The Neumann gap of a polyomino of 17 squares

· A B C D E F
G H I J K L M
N O P · · Q ·

With ∂ψ/∂n = 0 on the boundary of these 17 unit squares, the continuum −∇² has λ₁ = 0. Bound λ₂. Where does the comparison with a graph lose?

Bounds are rounded outwards (lower ones down, upper ones up). Widths come from the printed bounds.

Let m be the mean of ψ on a square. Over adjacent pairs, Σ(m − m′)² ≤ ∫|∇ψ|², and the variance within the squares is at most ∫|∇ψ|²/π². Adding the variances between and within them gives 1/λ₂ ≤ 1/a + 1/π², where a is the gap of the squares' graph Laplacian.

Dropping AH, BI, DK, EL, FM, NO and OP leaves a tree. Join every pair of squares by its path. By Cauchy–Schwarz, 17/a is at most the largest total length of the paths through one link.

link | smaller side | sizes | each side's summed distances to it | total length
CJ | ABCDEF | 6, 11 | 9, 24 | 6×11 + 11×9 + 6×24 = 309
IJ | GHINOP | 6, 11 | 9, 24 | 6×11 + 11×9 + 6×24 = 309
HI | GHNO | 4, 13 | 4, 36 | 4×13 + 13×4 + 4×36 = 248
JK | KLMQ | 4, 13 | 5, 30 | 4×13 + 13×5 + 4×30 = 237
KL | LMQ | 3, 14 | 2, 43 | 3×14 + 14×2 + 3×43 = 199
CD | DEF | 3, 14 | 3, 38 | 3×14 + 14×3 + 3×38 = 198
DE | EF | 2, 15 | 1, 52 | 2×15 + 15×1 + 2×52 = 149
GH | GN | 2, 15 | 1, 50 | 2×15 + 15×1 + 2×50 = 145
BC | AB | 2, 15 | 1, 41 | 2×15 + 15×1 + 2×41 = 127
EF | F | 1, 16 | 0, 67 | 16 + 67 = 83
GN | N | 1, 16 | 0, 65 | 16 + 65 = 81
LM | M | 1, 16 | 0, 58 | 16 + 58 = 74
LQ | Q | 1, 16 | 0, 58 | 16 + 58 = 74
AB | A | 1, 16 | 0, 56 | 16 + 56 = 72
HO | O | 1, 16 | 0, 52 | 16 + 52 = 68
IP | P | 1, 16 | 0, 43 | 16 + 43 = 59

So a ≥ 17/309 and λ₂ ≥ 0.0547. The full Laplacian has the diagonal (2, 3, 3, 3, 3, 2, 2, 4, 4, 3, 3, 4, 2, 2, 3, 2, 1). With 0.157 taken off it, the pivots are 1.84, 2.30, 2.41, 2.43, 2.43, 1.43, 1.84, 2.60, 2.68, 1.73, 1.41, 2.10, 0.125, 0.998, −0.610, 13.9, 0.0022. Only O's is negative, so a > 0.157 and λ₂ ≥ 0.154. From above, try a bilinear ψ with these corner values:

  · −15 −12  −4   5  14  21  23
−20 −17 −13  −5   5  15  21  23
−21 −19 −15  −9   5  17  21  23
−21 −20 −16 −15   ·  21  21   ·

Summed from A to Q, ∫|∇ψ|² = (88 + 390 + 544 + 544 + 256 + 24 + 52 + 120 + 352 + 904 + 736 + 160 + 24 + 16 + 102 + 172 + 64)/6 = 758, ∫ψ² = (7354 + 2796 + 274 + 3694 + 11470 + 17436 + 13366 + 9276 + 4144 + 484 + 4336 + 12400 + 17436 + 14770 + 11076 + 6886 + 14428)/36 = 25271/6 and ∫ψ = −1/4. Without its mean, ψ gives λ₂ ≤ 0.180. On triangles of diameter h, Crouzeix–Raviart elements with Liu's correction, and conforming linear ones, give these lower and upper bounds:

h | edges | lower | upper | width/upper | time
1 | 113 | 0.162 | 0.180 | 10% | 10 ms
1/2 | 430 | 0.1676 | 0.1742 | 3.8% | 20 ms
1/4 | 1676 | 0.1695 | 0.1721 | 1.5% | 50 ms
1/8 | 6616 | 0.17028 | 0.17124 | 0.56% | 0.3 s (also bounding λ₃ to λ₆)

Test each step on an accurate normalized trial state, of energy 0.1707 (uncertified). Its Σ(m − m′)² is 0.157, which is 92% of that energy. Its means carry 98.6% of the norm, and their Rayleigh quotient on the graph is 0.159, against a ≈ 0.157. The largest jumps in m are 0.17 at JK, 0.15 at IJ, 0.15 at CD and 0.13 at BC.